Density-matrix conditions for a seven-site cluster with 11 bonds in the Hubbard model

The seven sites have one orbital each, and the 11 bonds are 1–2–…–7, 1–4, 1–5, 2–4, 2–5 and 3–5. The Hamiltonian is H = −t Σ hᵢⱼ + U Σ nᵢ↑nᵢ↓, where hᵢⱼ = Σσ (c†ᵢσ cⱼσ + h.c.) hops along a bond. Here t = 1 and U = 4, so energies are in units of t.

We bound E₀, the lowest energy of this finite lattice model with six electrons and any spin, by minimizing ⟨H⟩ under conditions that every two-electron density matrix obeys. The dual solutions are verified in interval arithmetic.

Bounds are rounded outwards (lower ones down, upper ones up). Gaps, gains and their percentages come from the printed numbers, and those marked ≤ are rounded up.

The one-electron levels are −3.716, −1.137, 0, 0.517, 1, 1.480 and 1.855, so six free electrons close a shell below a gap of 0.517. The best determinant found, which breaks spin symmetry with |n↑ − n↓| up to 0.87, gives E₀ ≤ −5.275 and a Lanczos vector of spin 0 over 1225 determinants gives E₀ ≤ −5.908, a correlation energy of 0.633.

Averaged over spin rotations and the four permutations of the sites that preserve H, the one- and two-electron density matrices have 287 distinct entries, which fix ⟨H⟩ and are tied by ⟨Σnᵢ⟩ = 6 and ⟨c†c(Σnᵢ − 6)⟩ = 0. Condition D asks for ⟨A†A⟩ ≥ 0 for every combination A of products cc, which gives blocks of 28 singlet and 21 triplet pairs. Alone, it lets all 15 electron pairs take the ground state of two electrons with the one-body terms divided by 5. That energy is at least −1.2292 for a singlet and −0.9706 for a triplet, so E₀ ≥ 15×(−1.2292) = −18.4380. This puts 5.43 electrons in one orbital.

Q does the same for c†c†, and G for c†c less a constant, with 49 charge and 49 spin operators. T1 and T2 ask for ⟨A†A + AA†⟩ ≥ 0 with A made of ccc or of c†cc, in which three-electron terms cancel; T2 has 343 spin-½ and 147 spin-3/2 operators. Symmetry splits the blocks further.

conditions | largest block | seconds | E₀ ≥ | gap/correlation energy
DQ | 17 | 0.1 | −7.290 | 218%
DG | 27 | 0.2 | −6.425 | 82%
DQG | 27 | 0.2 | −6.387 | 76%
DQG + T1 | 50 | 0.4 | −6.197 | 46%
DQG + T2 terms within a bond | 38 | 0.2 | −6.386 | 76%
DQG + T2 terms on any two sites | 71 | 0.3 | −6.332 | 67%
DQG + T1 + T2 | 155 | 1.8 | −6.099 | 30%

The optima found violate the missing conditions by these lowest eigenvalues, for A with a unit vector of coefficients over distinct products of spin orbitals.

optimum | Q (singlet, triplet) | G (charge, spin) | T1 (spin ½, 3/2) | T2 (spin ½, 3/2)
D | −1.8, −1.8 | −1.5, −11 | −1.9, −1.9 | −11, −11
DQ | imposed | −0.25, −0.27 | −0.11, −0.071 | −0.37, −0.33
DG | −0.053, ≥ 0 | imposed | −0.078, −0.035 | −0.082, −0.044
DQG | imposed | imposed | −0.032, −0.030 | −0.056, −0.043
DQG + T1 | imposed | imposed | imposed | −0.027, −0.026

A most violated T2 operator at the DQG optimum has 0.1%, 46.1% and 53.8% of its weight on one, two and three sites. Of the 0.288 that T1 and T2 gain together, T1 alone brings 66% and T2 within bonds 0.3%. Taking one block out of DQG lowers its unrounded bound by 0.424 for D's singlets, 0.293 for G's spin block, 0.103 for G's charge block, 0.038 for Q's singlets and 0.009 for D's triplets, and by under 0.001 for Q's triplets. Some of the uncertified optimal moments compare with the symmetry-averaged trial state's as follows.

moment | DQ | DQG | all five | trial state
⟨n₁⟩ | 0.888 | 0.857 | 0.838 | 0.819
⟨n₂⟩ | 0.774 | 0.778 | 0.780 | 0.649
⟨n₅⟩ | 0.792 | 0.831 | 0.825 | 1.014
⟨n₆⟩ | 0.947 | 0.954 | 0.978 | 1.034
⟨n₇⟩ | 0.938 | 0.946 | 0.962 | 1.015
⟨n₁↑n₁↓⟩ | 0.022 | 0.038 | 0.041 | 0.045
⟨n₂↑n₂↓⟩ | 0.010 | 0.034 | 0.045 | 0.047
⟨n₅↑n₅↓⟩ | 0.017 | 0.049 | 0.067 | 0.107
⟨n₆↑n₆↓⟩ | 0.061 | 0.089 | 0.101 | 0.125
⟨n₇↑n₇↓⟩ | 0.038 | 0.051 | 0.059 | 0.072
⟨h₁₂⟩ | 0.676 | 0.699 | 0.697 | 0.761
⟨h₁₅⟩ | 0.566 | 0.578 | 0.609 | 0.539
⟨h₂₄⟩ | 0.727 | 0.700 | 0.647 | 1.206
⟨h₂₅⟩ | 0.571 | 0.482 | 0.486 | 0.224
⟨h₅₆⟩ | 0.901 | 0.907 | 0.867 | 0.947
⟨S₁·S₂⟩ | −0.238 | −0.167 | −0.189 | −0.133
⟨S₁·S₅⟩ | −0.165 | −0.101 | −0.146 | −0.274
⟨S₂·S₄⟩ | −0.231 | −0.127 | −0.080 | −0.198
⟨S₂·S₅⟩ | −0.146 | −0.051 | −0.041 | 0.038
natural occupation 2 | 1.858 | 1.733 | 1.724 | 1.750
natural occupation 3 | 1.157 | 1.068 | 1.013 | 1.000
natural occupation 4 | 0.419 | 0.583 | 0.606 | 0.994
natural occupation 5 | 0.410 | 0.427 | 0.456 | 0.240

As the electron number N varies, the first three rungs give these lower bounds.

N | best determinant | trial spin | E₀ ≤ | DQ | DG | DQG | last gap/correlation energy
2 | −6.64691 | 0 | −6.85335 | −6.85336 | −6.85336 | −6.85336 | ≤0.01%
3 | −7.678 | 1/2 | −7.907 | −8.108 | −7.934 | −7.919 | 5.2%
4 | −7.364 | 0 | −7.948 | −8.420 | −8.043 | −8.003 | 9.4%
5 | −6.852 | 1/2 | −7.499 | −8.344 | −7.684 | −7.667 | 26%
6 | −5.275 | 0 | −5.908 | −7.290 | −6.425 | −6.387 | 76%
7 | −3.627 | 1/2 | −4.144 | −5.501 | −4.702 | −4.563 | 81%
8 | −0.802 | 1 | −1.409 | −2.508 | −2.185 | −1.762 | 58%